3-state Potts model on the sodalite net, with J₁, J₂, J₃ and J₄

The infinite sodalite net has sites (2,1,0), (1,2,0), (2,0,1), (0,2,1), (1,0,2), (0,1,2), repeated with periods (2,2,2), (2,−2,2) and (−2,2,2), with metric R² = x² + y² + z². Each site has one of 3 colours s, and H = Σ J δ(sᵢ, sⱼ), counting each pair once, with couplings labelled by symmetry class.

class | R² | example | pairs per site
1 | 2 | (2,1,0) to (1,2,0) | 2
2 | 4 | (2,−1,0) to (2,1,0) | 1
3 | 6 | (1,2,0) to (2,0,1) | 4
4 | 8 | (2,1,0) to (0,1,2) | 2

Bound the ground-state energy per site, E₀, for (J₁, J₂, J₃, J₄) = (12, 2, 1, 3), (20, 10, 2, 3), (5, 3, −1, 3) and (−10, 5, 3, 4).

With spatial averages P = ⟨δ(sᵢ, sⱼ)⟩, the energy per site is E = 2J₁P₁ + J₂P₂ + 4J₃P₃ + 2J₄P₄. An inequality that holds in every state of a small cluster can be averaged over all the cluster's symmetry images. That makes it a linear constraint on these moments in any configuration, periodic or not. Below, a, b, c, … are the values on a cluster's sites, in order, and brackets give the classes of their pairs. Each step adds a constraint that the last optimum violates, and minimizes E again. The steps were picked from a wider search, with the final certificate known.

For (12, 2, 1, 3), E = 24P₁ + 2P₂ + 4P₃ + 6P₄. Term by term, E ≥ 0 at the moments (P₁, P₂, P₃, P₄) = (0, 0, 0, 0).
On the rectangle a (2,1,0), b (2,0,1), c (0,2,1), d (0,1,2) [ab, cd in class 1; ac, bd in 3; ad, bc in 4], unit weights give ⟨Σ N²⟩ = 4 + 4P₁ + 4P₃ + 4P₄ ≥ 4+1+1, or L₁ = −1 + 2P₁ + 2P₃ + 2P₄ ≥ 0. Here N is the total weight of the sites of one colour, and 3 integers with a given sum have the least Σ N² when as equal as possible. It was −1 at the last optimum; now linear programming gives E ≥ 2 at (0, 0, 1/2, 0).
On the square a (2,0,−1), b (2,−1,0), c (2,1,0), d (2,0,1) [ab, ac, bd, cd in 1; ad, bc in 2], unit weights give ⟨Σ N²⟩ = 4 + 8P₁ + 4P₂ ≥ 4+1+1, or L₂ = −1 + 4P₁ + 2P₂ ≥ 0. It was −1; now E ≥ 3 at (0, 1/2, 1/2, 0).
On a (2,1,0), b (1,2,0), c (2,0,1), d (0,2,1), e (1,0,2), with [ab] for δ(a, b), add these lines, whose means follow the arrows:
  2([ab] + [ac] + [bd] + [ce]) → 8P₁
  2[bc] + [ad] + [ae] + [de] → 5P₃
  2([be] + [cd]) → 4P₄
Over 3⁵ states the least sum is 3, so L₃ = −3 + 8P₁ + 5P₃ + 4P₄ ≥ 0. It was −1/2; now E ≥ 17/5 at (0, 1/2, 3/5, 0).
On the regular hexagon a (2,1,0), b (1,2,0), c (2,0,1), d (0,2,1), e (1,0,2), f (0,1,2), add:
  2([ab] + [ac] + [bd] + [ce] + [df] + [ef]) → 12P₁
  [ad] + [ae] + [bc] + [bf] + [cf] + [de] → 6P₃
  2([af] + [be] + [cd]) → 6P₄
Over 3⁶ states the least sum is 4, so L₄ = −2 + 6P₁ + 3P₃ + 3P₄ ≥ 0. It was −1/5; now E ≥ 11/3 at (0, 1/2, 2/3, 0).
The certificate is E − 11/3 = L₂ + (4/3)L₄ + 12P₁ + 2P₄, in which no term is negative. From above, a search of periodic cells suggests colour 1 at (2,0,−1), (1,2,0), (−2,3,0), (3,0,2), (0,1,2), (0,2,5); colour 2 at (1,0,−2), (0,2,−1), (−2,1,0), (2,1,0), (2,3,0), (0,2,1), (−1,0,2), (1,0,2), (0,2,3); otherwise colour 3, with periods (0,4,0), (4,0,4), (4,0,−4) (24-site cell). Per cell 0 of 48, 12 of 24, 64 of 96 and 0 of 48 pairs are alike, which matches the optimum, so E₀ = 11/3.
Relative to the ordering energy (a uniformly random configuration’s energy minus this one’s), 12 − 11/3 = 25/3, the gap went 44%, 20%, 8.0%, 3.2%, 0, and dropping one constraint reopens it to 12% (L₂) or 3.2% (L₄). For general couplings the multipliers are J₂/2 on L₂, 4J₃/3 on L₄, 2J₁ − 2J₂ − 8J₃ on P₁ and 2J₄ − 4J₃ on P₄. Varying J₄ alone, the proof holds for J₄ ≥ 2. Below 2 the structure is beaten by colour 1 at (3,2,0), (2,0,1), (0,1,2), (0,3,2); colour 2 at (2,0,−1), (1,2,0), (1,0,2), (0,2,3); otherwise colour 3, with periods (2,2,2), (2,−2,2), (4,0,−4) (12-site cell), with moments (0, 1/2, 1/3, 1/3).

For (20, 10, 2, 3), E = 40P₁ + 10P₂ + 8P₃ + 6P₄. With L₁ to L₄, E ≥ 19/2 at (0, 1/2, 0, 3/4).
On a (2,1,0), b (1,2,0), c (2,0,1), d (0,2,1) [ab, ac, bd in 1; ad, bc in 3; cd in 4], unit weights give ⟨Σ N²⟩ = 4 + 6P₁ + 4P₃ + 2P₄ ≥ 4+1+1, or L₅ = −1 + 3P₁ + 2P₃ + P₄ ≥ 0. It was −1/4; now E ≥ 29/3 at (0, 1/2, 1/3, 1/3).
The certificate is E − 29/3 = 5L₂ + (4/3)L₃ + (2/3)L₅ + (22/3)P₁. Take colour 1 at (3,2,0), (2,0,1), (0,1,2), (0,3,2); colour 2 at (2,0,−1), (1,2,0), (1,0,2), (0,2,3); otherwise colour 3, with periods (2,2,2), (2,−2,2), (4,0,−4) (12-site cell). Per cell 0 of 24, 6 of 12, 16 of 48 and 8 of 24 pairs are alike, which matches the optimum, so E₀ = 29/3.
Relative to the ordering energy, 64/3 − 29/3 = 35/3, the gap went 1.4%, 0, and dropping one constraint reopens it to 43% (L₂) or 1.4% (L₅). Dropping just L₃ costs nothing. As P₃ = 1/3 − (1/3)L₃ + (4/3)L₅ − (4/3)P₁, any configuration within ε of E₀ has 1/3 − (1/4)ε ≤ P₃ ≤ 1/3 + 2ε.

For (5, 3, −1, 3), E = 10P₁ + 3P₂ − 4P₃ + 6P₄. With L₁ to L₅, E ≥ −5/2 at (0, 1/2, 1, 0).
On (2,−1,0), (2,1,0), (1,0,2) [ab in 2; ac, bc in 3], weights 1, 1, −1 give ⟨Σ N²⟩ = 3 + 2P₂ − 4P₃ ≥ 1, or L₆ = 1 + P₂ − 2P₃ ≥ 0. It was −1/2; now E ≥ −3/2 at (0, 1/2, 3/4, 0).
The certificate is E + 3/2 = (1/2)L₂ + 2L₆ + 8P₁ + 6P₄. Take colour 1 at (3,2,0), (0,3,2), (2,0,3); colour 2 at (1,2,0), (2,0,1), (0,1,2); otherwise colour 3, with periods (4,0,0), (0,4,0), (0,0,4) (12-site cell). Per cell 0 of 24, 6 of 12, 36 of 48 and 0 of 24 pairs are alike, which matches the optimum, so E₀ = −3/2.
Relative to the ordering energy, 5 + 3/2 = 13/2, the gap went 15%, 0, and dropping one constraint reopens it to 2.6% (L₂) or 15% (L₆). The simpler choice of colour 1 at (1,2,0), (2,0,1); colour 2 at (0,2,1), (0,1,2); otherwise colour 3, with periods (2,2,2), (2,−2,2), (−2,2,2) (6-site cell) has moments (1/4, 0, 1/4, 0), so the certificate's nonzero terms are L₆ = 1/2 and P₁ = 1/4, and it lies 2·(1/2) + 8·(1/4) = 3 above the lower bound.

For (−10, 5, 3, 4), E = −20P₁ + 5P₂ + 12P₃ + 8P₄. With L₁ to L₆, E ≥ −20 at (1, 0, 0, 0).
On (2,1,0), (1,2,0), (2,0,1) [ab, ac in 1; bc in 3], weights −1, 1, 1 give ⟨Σ N²⟩ = 3 − 4P₁ + 2P₃ ≥ 1, or L₇ = 1 − 2P₁ + P₃ ≥ 0. It was −1; now E ≥ −10 at (1/2, 0, 0, 0).
On the tetrahedron a (2,0,−1), b (2,1,0), c (1,2,0), d (2,0,1) [ab, bc, bd in 1; ad in 2; ac, cd in 3], weights 1, −1, 1, 1 give ⟨Σ N²⟩ = 4 − 6P₁ + 2P₂ + 4P₃ ≥ 1+1, or L₈ = 1 − 3P₁ + P₂ + 2P₃ ≥ 0. It was −1/2; now E ≥ −39/5 at (4/5, 1/5, 3/5, 0).
On (2,−1,0), (2,1,0), (2,0,1) [ac, bc in 1; ab in 2], weights 1, 1, −1 give ⟨Σ N²⟩ = 3 − 4P₁ + 2P₂ ≥ 1, or L₉ = 1 − 2P₁ + P₂ ≥ 0. It was −2/5; now E ≥ −23/3 at (2/3, 1/3, 1/3, 0).
On a (2,0,−1), b (2,1,0), c (1,2,0), d (3,2,0), e (2,0,1) [ab, bc, bd, be in 1; ae, cd in 2; ac, ad, ce, de in 3], weights 1, −2, 1, 1, 1 give ⟨Σ N²⟩ = 8 − 16P₁ + 4P₂ + 8P₃ ≥ 1+1, or L₁₀ = 3 − 8P₁ + 2P₂ + 4P₃ ≥ 0. It was −1/3; now E ≥ −15/2 at (1/2, 1/2, 0, 0).
On a (1,0,−2), b (2,0,−1), c (1,−2,0), d (2,−1,0), e (2,1,0), f (1,2,0), g (2,0,1), k (1,0,2), add:
  −8([ab] + [cd] + [ef] + [gk]) − 9([bd] + [be] + [dg] + [eg]) → −68P₁
  4([bg] + [de]) → 8P₂
  5([ad] + [ae] + [bc] + [bf] + [cg] + [dk] + [ek] + [fg]) → 40P₃
  3([ac] + [af] + [ck] + [fk]) → 12P₄
Over 3⁸ states the least sum is −28, so L₁₁ = 7 − 17P₁ + 2P₂ + 10P₃ + 3P₄ ≥ 0. It was −1/2; now E ≥ −22/3 at (1/2, 1/3, 1/12, 0).
On the tetrahedron a (0,1,−2), b (2,1,0), c (−1,2,0), d (2,0,1) [bd in 1; ac in 3; ab in 4; bc in a further class 5, with R² = 10; ad, cd in a further class 7, with R² = 14], weights 1, 1, 1, −1 give ⟨Σ N²⟩ = 4 − 2P₁ + 2P₃ + 2P₄ + 2P₅ − 4P₇ ≥ 1+1, or 1 − P₁ + P₃ + P₄ + P₅ − 2P₇ ≥ 0. On a (2,0,−1), b (2,1,0), c (1,2,0), d (3,2,0), e (2,0,1), f (0,1,2) [ab, bc, bd, be in 1; ae, cd in 2; ac, ad, ce, cf, de, ef in 3; bf in 4; af, df in 7], weights 1, −1, 1, 1, 1, 1 give ⟨Σ N²⟩ = 6 − 8P₁ + 4P₂ + 12P₃ − 2P₄ + 4P₇ ≥ 4+1+1, or −4P₁ + 2P₂ + 6P₃ − P₄ + 2P₇ ≥ 0. On a (2,0,−1), b (0,2,−1), c (2,−1,0), d (2,1,0), e (3,2,0), f (2,0,1), g (1,0,2) [ac, ad, cf, de, df, fg in 1; af, cd in 2; ae, bd, cg, dg, ef in 3; ab in 4; ag, be, ce in 5; bf, eg in a further class 6, with R² = 12; bc, bg in 7], weights 1, 1, −1, −1, 1, 1, −1 give ⟨Σ N²⟩ = 7 − 12P₁ + 4P₂ + 6P₃ + 2P₄ − 2P₅ − 4P₇ ≥ 1, or 3 − 6P₁ + 2P₂ + 3P₃ + P₄ − P₅ − 2P₇ ≥ 0. Adding these three with weights 1, 2 and 1 cancels P₅ and P₇ and leaves L₁₂ = 4 − 15P₁ + 6P₂ + 16P₃ ≥ 0. It was −1/6; now E ≥ −73/10 at (23/45, 31/90, 1/10, 0).
On the sites of L₁₁, add:
  −2([ab] + [cd] + [ef] + [gk]) − 3([bd] + [be] + [dg] + [eg]) → −20P₁
  2([bg] + [de]) → 4P₂
  [ad] + [ae] + [bc] + [bf] + [cg] + [dk] + [ek] + [fg] → 8P₃
  [ac] + [af] + [ck] + [fk] → 4P₄
Over 3⁸ states the least sum is −8, so L₁₃ = 2 − 5P₁ + P₂ + 2P₃ + P₄ ≥ 0. It was −1/90; now E ≥ −429/59 at (30/59, 21/59, 11/118, 0).
The certificate is E + 429/59 = (5/59)L₁₁ + (22/59)L₁₂ + (153/59)L₁₃ + (304/59)P₄. Take colour 1 at (0,2,1), (0,−1,2), (−1,0,2), (1,0,2), (3,0,2), (0,1,2), (0,3,2), (2,0,3); colour 2 at (1,0,−2), (2,0,−1), (2,−1,0), (−2,1,0), (2,1,0), (−1,2,0), (−2,0,1), (2,0,1); otherwise colour 3, with periods (4,4,0), (4,0,4), (0,4,4) (24-site cell). Per cell 27 of 48, 12 of 24, 18 of 96 and 0 of 48 pairs are alike, and the moments are (9/16, 1/2, 3/16, 0), so −429/59 ≤ E₀ ≤ −13/2. The gap, (5/59)·(5/16) + (22/59)·(25/16) + (153/59)·(1/16) = 91/118, comes from L₁₁ = 5/16, L₁₂ = 25/16 and L₁₃ = 1/16. The search did not close it.
Relative to the ordering energy, 5/3 + 13/2 = 49/6, the gap went 165%, 43%, 16%, 14%, 12%, 10%, 9.8%, 9.4%, and dropping one constraint widens it to 9.8% (L₁₁), 10% (L₁₂) or 9.8% (L₁₃). The simpler choice of colour 1 at (1,2,0), (3,2,0), (2,3,0), (0,2,1), (0,1,2), (0,2,3); otherwise colour 2, with periods (4,0,0), (0,4,0), (0,0,4) (12-site cell) has moments (2/3, 2/3, 1/3, 0), so the certificate's nonzero terms are L₁₁ = 1/3 and L₁₂ = 10/3, and it lies (5/59)·(1/3) + (22/59)·(10/3) = 75/59 above the lower bound.

The searches whose results were kept took 0.6 s.